A parabolic quantum dot with Dresselhaus coupling in a magnetic field

An electron in the continuum plane has H = ½π² + 18r² + 0.75(σ_xπ_x − σ_yπ_y) − 0.25σ_z, with π = p + 1.75(−y, x) for a field B = 3.5, Pauli matrices σ and ħ = m = e = 1. Enclose E, the lowest level with J = L_z − σ_z/2 = 3/2.

Bounds, including intermediate ones, are rounded outwards (lower ones down, upper ones up). Relative gaps and percentages come from the printed numbers.

The Fock–Darwin frequencies are Ω = √(36 + 3.0625) = 6.25 and Ω ± B/2 = 8 and 4.5. With n₊ and n₋ circular quanta, L_z = n₊ − n₋ and the energy is 6.25 + 8n₊ + 4.5n₋ − 0.25σ_z. The coupling raises n₊ while turning ↓ to ↑, with the squared element (0.75·8)²(n₊ + 1)/6.25 = 5.76(n₊ + 1), and raises n₋ while turning ↑ to ↓, with 1.8225(n₋ + 1). The sector is a chain with energies aᵢ and bonds bᵢ from i to i + 1:
i | n₊, n₋, spin | aᵢ | bᵢ²
0 | 1, 0, ↓ | 14.5 | 11.52
1 | 2, 0, ↑ | 22 | 1.8225
2 | 2, 1, ↓ | 27 | 17.28
3 | 3, 1, ↑ | 34.5 | 3.645
4 | 3, 2, ↓ | 39.5 | 23.04
5 | 4, 2, ↑ | 47 | 5.4675
6 | 4, 3, ↓ | 52 | 28.8

Read as a gauge field, the coupling costs 0.5625, and the diamagnetic inequality gives H ≥ 6 − 0.5625 − 0.25 = 5.1875. Completing a square on each mode instead leaves 6.25 + 0.25 − 0.72 for ↓ and 6.25 − 0.25 − 0.405 for ↑, so H ≥ 5.595.

Cutting the chain gives upper bounds. For lower bounds, Cauchy–Schwarz trades each bond b of the tail for shifts −w and −b²/w of its two sites. If the tail then stays above ε, there are at most as many levels below ε as negative pivots dᵢ = aᵢ − ε − bᵢ²/dᵢ₊₁.

Keep 3 sites, with w alternating between 0.82 and 0.15 from b₂ on. Site 3 becomes 34.5 − 0.15 − 17.28/0.82 ≥ 13.2768, and site 4 becomes 39.5 − 0.82 − 3.645/0.15 ≥ 14.3800. Every two sites these rise by 5.5 and 0.35. At ε = 13.1737:
  d₂ = 13.8263 − 0.82 ≈ 13.0063
  d₁ = 8.8263 − 1.8225/13.0063 ≈ 8.686176
  d₀ = 1.3263 − 11.52/8.686176 ≈ 0.000055
With no negative pivots, E ≥ 13.1737. The plain cut at ε = 13.1749 has
  d₂ = 13.8251
  d₁ = 8.8251 − 1.8225/13.8251 ≈ 8.693275
  d₀ = 1.3251 − 11.52/8.693275 ≈ −0.000062
With one negative pivot, E ≤ 13.1749.

Keep 5 sites, with w alternating between 0.69 and 0.15 from b₄ on. Site 5 becomes 47 − 0.15 − 23.04/0.69 ≥ 13.45869565, and site 6 becomes 52 − 0.69 − 5.4675/0.15 ≥ 14.86000000. Every two sites these rise by 4.2 and 0.35. At ε = 13.17375345:
  d₄ = 26.32624655 − 0.69 ≈ 25.6362
  d₃ = 21.32624655 − 3.645/25.6362 ≈ 21.184065
  d₂ = 13.82624655 − 17.28/21.184065 ≈ 13.0105391
  d₁ = 8.82624655 − 1.8225/13.0105391 ≈ 8.686167804
  d₀ = 1.32624655 − 11.52/8.686167804 ≈ 0.0000000095
With no negative pivots, E ≥ 13.17375345. The plain cut at ε = 13.17375367 has
  d₄ = 26.32624633
  d₃ = 21.32624633 − 3.645/26.3262 ≈ 21.187791
  d₂ = 13.82624633 − 17.28/21.187791 ≈ 13.0106823
  d₁ = 8.82624633 − 1.8225/13.0106823 ≈ 8.686169126
  d₀ = 1.32624633 − 11.52/8.686169126 ≈ −0.0000000086
With one negative pivot, E ≤ 13.17375367.

In exact arithmetic, with gaps relative to the oscillator energy 6.25:
sites | first w | lower | upper | relative gap | seconds
1 | 1.4 | 13.0 | 14.6 | 0.26 | 0.03
2 | 0.15 | 13.172 | 13.193 | 0.0034 | 0.03
3 | 0.82 | 13.1737 | 13.1749 | 1.9e-4 | 0.04
4 | 0.15 | 13.1737530 | 13.1737612 | 1.3e-6 | 0.04
5 | 0.69 | 13.17375345 | 13.17375367 | 3.5e-8 | 0.04

The eigenstate's weights on sites 0 to 4 are about 0.86626, 0.13226, 0.00142, 5.5e-5 and 3.0e-7 (uncertified). They give ⟨σ_z⟩ ≈ −0.735. Second-order perturbation theory from site 0 gives 14.5 − 11.52/7.5 ≈ 12.964, which is below the best lower bound by 3.4% of 6.25.

The lowest level at six values of J:
J | without the coupling | lower | upper
3/2 | 14.5 | 13.17375 | 13.17376
1/2 | 6.5 | 5.78622 | 5.78623
−1/2 | 6 | 5.62925 | 5.62926
−3/2 | 10.5 | 9.80539 | 9.80540
−5/2 | 15 | 14.01408 | 14.01409
−7/2 | 19.5 | 18.24707 | 18.24708
Of these, J = −1/2 is the lowest. Any other J has n₊ ≥ 2 or n₋ ≥ 4, so its quanta carry at least 16. Completing squares with a share 0.2 of that energy absorbs the coupling, and leaves at least 6.25 + 0.8·16 + min(0.25 − 0.72/0.2, −0.25 − 0.405/0.2) ≥ 15.700, so J = −1/2 is the ground state.